Three quarks of masses 2, 3 and 3 with a Coulomb strength of 0.1

In the 3D continuum (ħ = 1), with no exchange symmetry imposed, H = p₁²/4 + p₂²/6 + p₃²/6 + Σ (rᵢⱼ − 1/(10rᵢⱼ)). Bound the lowest energy E at zero total momentum.

Final and intermediate bounds are rounded outwards (lower ones down, upper ones up), with their coefficients rounded in the safe direction. Gaps come from the printed numbers.

1. Sharing the kinetic energy. Each of these momenta is conjugate to its pair's separation, and is squared using p₁ + p₂ + p₃ = 0:
k₁₂ = 0.56p₁ − 0.44p₂, k₁₂² = 0.56p₁² + 0.44p₂² − 0.2464p₃²
k₁₃ = 0.56p₁ − 0.44p₃, k₁₃² = 0.56p₁² − 0.2464p₂² + 0.44p₃²
k₂₃ = p₂/2 − p₃/2, k₂₃² = −p₁²/4 + p₂²/2 + p₃²/2
The kinetic energy is at least 0.273k₁₂² + 0.273k₁₃² + 0.227k₂₃², term by term:
p₁²: 0.56·0.273 + 0.56·0.273 − (1/4)·0.227 ≤ 1/4
p₂²: 0.44·0.273 − 0.2464·0.273 + (1/2)·0.227 ≤ 1/6
p₃²: −0.2464·0.273 + 0.44·0.273 + (1/2)·0.227 ≤ 1/6

2. The pairs. H is at least the sum of three pair Hamiltonians, each its ak² plus its potential. If φu > 0 and Q = r(h − ε)(φu)/φ ≥ 0, then h ≥ ε, by Barta's inequality. The polynomial u is the series solution of Q = 0, cut off and rounded down.
As 0.273 ≥ 1/3.67, pairs 12 and 13 are each at least h/3.67, with h = −∇² − 0.367/r + 3.67r.
ε = 4.92, φ = exp(−3r): Q = −ru″ − (2 − 6r)u′ + (5.633 − 13.92r + 3.67r²)u.
Then u = 1 + 2.81r + 3.12r² + 1.63r³ gives Q ≥ 0.013 + 0.04873r + 0.00976r² + 5.404r³ − 11.24r⁴ + 5.982r⁵ ≥ 0, as 11.24² ≤ 4·5.404·5.982.
As 0.227 ≥ 1/4.41, pair 23 is at least h/4.41, with h = −∇² − 0.441/r + 4.41r.
ε = 5.49, φ = exp(−3.2r): Q = −ru″ − (2 − 6.4r)u′ + (5.959 − 15.73r + 4.41r²)u.
Then u = 1 + 2.97r + 3.49r² + 1.93r³ gives Q ≥ 0.019 + 0.03623r + 0.00081r² + 6.756r³ − 14.97r⁴ + 8.511r⁵ ≥ 0, as 14.97² ≤ 4·6.756·8.511.
So E ≥ 4.92/3.67 + 4.92/3.67 + 5.49/4.41 ≥ 3.926.

3. A Gaussian. Take ψ = exp(−(3r₁₂² + 3r₁₃² + 4r₂₃²)/2), and read its coefficients as conductances, with Laplacian
L = [6, −3, −3; −3, 7, −4; −3, −4, 7].
With node 3 grounded, its inverse is [7, 3; 3, 6]/33.
The resistances Rᵢⱼ are 7 (12), 7 (13) and 6 (23), over 33. Each component of rᵢⱼ has the variance Rᵢⱼ/2, so ⟨r⟩ = 2√(R/π) and ⟨1/r⟩ = 2/√(πR), while ⟨pᵢ²⟩ = 3Lᵢᵢ/2. The kinetic energy is (3/4)(6/2 + 7/3 + 7/3) = 23/4, Σ⟨1/r⟩ = 2√(33/π)·(1/√7 + 1/√7 + 1/√6) ≥ 7.5462, and Σ⟨r⟩ = 2(√7 + √7 + √6)/√(33π) ≤ 1.5206.

4. The upper bound. Stretching that state by t gives ⟨H⟩ ≤ 23/(4t²) + 1.5206t − 0.75462/t. At t = 1.9, E ≤ 4.085.

Result: 3.926 ≤ E ≤ 4.085. The gap is 10.0% of the trial state's kinetic energy, (23/4)/1.9² ≈ 1.59. Exact pair levels, which guided each ε, would give 4.052, and a basis of Gaussians gives 4.066 (both uncertified).

Second case. With no exchange symmetry imposed, H = p₁²/4 + p₂²/6 + p₃²/6 + Σ (rᵢⱼ − 1/(4rᵢⱼ)).

1. Sharing the kinetic energy.
k₁₂ = 0.57p₁ − 0.43p₂, k₁₂² = 0.57p₁² + 0.43p₂² − 0.2451p₃²
k₁₃ = 0.57p₁ − 0.43p₃, k₁₃² = 0.57p₁² − 0.2451p₂² + 0.43p₃²
k₂₃ = p₂/2 − p₃/2, k₂₃² = −p₁²/4 + p₂²/2 + p₃²/2
The kinetic energy is at least 0.27k₁₂² + 0.27k₁₃² + 0.233k₂₃², term by term:
p₁²: 0.57·0.27 + 0.57·0.27 − (1/4)·0.233 ≤ 1/4
p₂²: 0.43·0.27 − 0.2451·0.27 + (1/2)·0.233 ≤ 1/6
p₃²: −0.2451·0.27 + 0.43·0.27 + (1/2)·0.233 ≤ 1/6

2. The pairs.
As 0.27 ≥ 1/3.71, pairs 12 and 13 are each at least h/3.71, with h = −∇² − 0.9275/r + 3.71r.
ε = 4.20, φ = exp(−3.2r): Q = −ru″ − (2 − 6.4r)u′ + (5.4725 − 14.44r + 3.71r²)u.
Then u = 1 + 2.736r + 3.007r² + 1.595r³ gives Q ≥ 0.0005 + 0.00116r + 0.0075675r² + 6.0821r³ − 11.876r⁴ + 5.9174r⁵ ≥ 0, as 11.876² ≤ 4·6.0821·5.9174.
As 0.233 ≥ 1/4.30, pair 23 is at least h/4.30, with h = −∇² − 1.075/r + 4.30r.
ε = 4.48, φ = exp(−3.3r): Q = −ru″ − (2 − 6.6r)u′ + (5.525 − 15.37r + 4.3r²)u.
Then u = 1 + 2.762r + 3.019r² + 1.531r³ gives Q ≥ 0.001 + 0.00525r + 0.006835r² + 4.2471r³ − 10.550r⁴ + 6.5833r⁵ ≥ 0, as 10.550² ≤ 4·4.2471·6.5833.
So E ≥ 4.20/3.71 + 4.20/3.71 + 4.48/4.30 ≥ 3.306.

3. A Gaussian. As in the last case.

4. The upper bound. Stretching that state by t gives ⟨H⟩ ≤ 23/(4t²) + 1.5206t − 1.8865/t. At t = 1.75, E ≤ 3.461.

Result: 3.306 ≤ E ≤ 3.461. The gap is 8.2% of the trial state's kinetic energy, (23/4)/1.75² ≈ 1.88. Exact pair levels would give 3.399, and a basis of Gaussians gives 3.421 (both uncertified).